Frustrating spins 1/2 and 5/2 on a 5-site fragment of the triangular lattice

Sites 1, 3, 4 have spin s = 1/2; sites 2, 5 have spin s = 5/2. H = Σ J Sᵢ·Sⱼ over 6 bonds:
J = 1 on 1–2, 2–3, 2–4, 3–5
J = x on 1–3, 3–4
As x rises from 0, bound the first point x* at which the ground state's total spin changes.

Bounds are rounded outwards (lower ones down, upper ones up), and the intercepts and slopes of the states' lines are rounded up. Percentages come from the printed bounds.

Write H = A + xB. For x ≤ 0, Lieb–Mattis applies to the sublattices {1,3,4} and {2,5}, of spins 3×1/2 = 3/2 and 2×5/2 = 5, so S = 7/2. Let E be the lowest energy with S = 7/2, and F that of the other 6 sectors. Certified diagonalization (<0.1 s) gives, at x = 0:
S | multiplets | energy ≥ | slope ⟨B⟩ ≤
1/2 | 6 | −4.392 | 0.067
3/2 | 8 | −5.195 | 0.302
5/2 | 8 | −5.816 | 0.376
7/2 | 8 | −6.413 | 0.440
9/2 | 7 | −4.020 | 0.178
11/2 | 4 | −0.621 | −0.149
13/2 | 1 | 4.999 | 0.501

Split B into solvable pieces, with S(…) summing spins:
  S₃·S(1,4) ≥ −(1/2)×(1 + 1) = −1
So B ≥ −1. By Weyl, F ≥ −5.816 − x while E's state at x = 0 gives E ≤ −6.412 + 0.44x, so x* ≥ 0.596/1.44 ≥ 0.413.

E and F are concave, so they lie above their chords and below their states' lines ⟨A⟩ + x⟨B⟩. The spin holds while one of E's lines is under F's chords, and has changed once one of F's lines is under E's chords. A coarse scan first finds the spin changed at x = 3, so start there.
x = 3: E ≥ −5.776 with line −4.721 − 0.351x, and F ≥ −5.78 (S = 5/2) with line −4.058 − 0.573x.
  −6.412 + 0.44x minus F's chord is −0.596 at 0 and 0.688 at 3, so x* ≥ 3×0.596/1.284 ≥ 1.39.
  −4.058 − 0.573x minus E's chord is 2.355 at 0 and −0.001 at 3, so x* ≤ 3×2.355/2.356 ≤ 3.00.
x = 2: E ≥ −5.707 with line −6.048 + 0.171x, and F ≥ −5.422 (S = 5/2) with line −5.181 − 0.12x.
  [0, 2] is safe: at worst, where two of E's lines meet at 0.364/0.269, −5.816 < −5.550.
  −6.048 + 0.171x minus F's chord is −0.284 at 2 and 0.245 at 3, so x* ≥ 2 + 1×0.284/0.529 ≥ 2.53.
x = 2.8: E ≥ −5.718 with line −5.064 − 0.233x, and F ≥ −5.673 (S = 5/2) with line −4.279 − 0.497x.
  [2, 2.8] is safe: at worst, at 2.8, −5.716 < −5.673.
  −4.721 − 0.351x minus F's chord is −0.0308 at 2.8 and 0.006 at 3, so x* ≥ 2.8 + 0.2×0.0308/0.0368 ≥ 2.967.
  −4.058 − 0.573x minus E's chord is 0.0556 at 2.8 and −0.001 at 3, so x* ≤ 2.8 + 0.2×0.0556/0.0566 ≤ 2.997.
x = 2.98: E ≥ −5.7691 with line −4.7561 − 0.3398x, and F ≥ −5.7681 (S = 5/2) with line −4.0798 − 0.5665x.
  [2.8, 2.98] is safe: at worst, at 2.98, −5.7687 < −5.7681.
  −4.7561 − 0.3398x minus F's chord is −0.000604 at 2.98 and 0.0045 at 3, so x* ≥ 2.98 + 0.02×0.000604/0.005104 ≥ 2.9823.
  −4.0798 − 0.5665x minus E's chord is 0.00113 at 2.98 and −0.0033 at 3, so x* ≤ 2.98 + 0.02×0.00113/0.00443 ≤ 2.9852.

So 2.9823 ≤ x* ≤ 2.9852. The width is 0.097% of the lower end, and Weyl's bound reached 14% of that end. To first order in x, S = 1/2 would cross at (−4.392 + 6.413)/(0.44 − 0.067) ≈ 5.42. Classical spins start to cant near 1.67. Further diagonalization finds a ground state with S = 5/2 at x = 3; S = 1/2 at x = 5 and 10.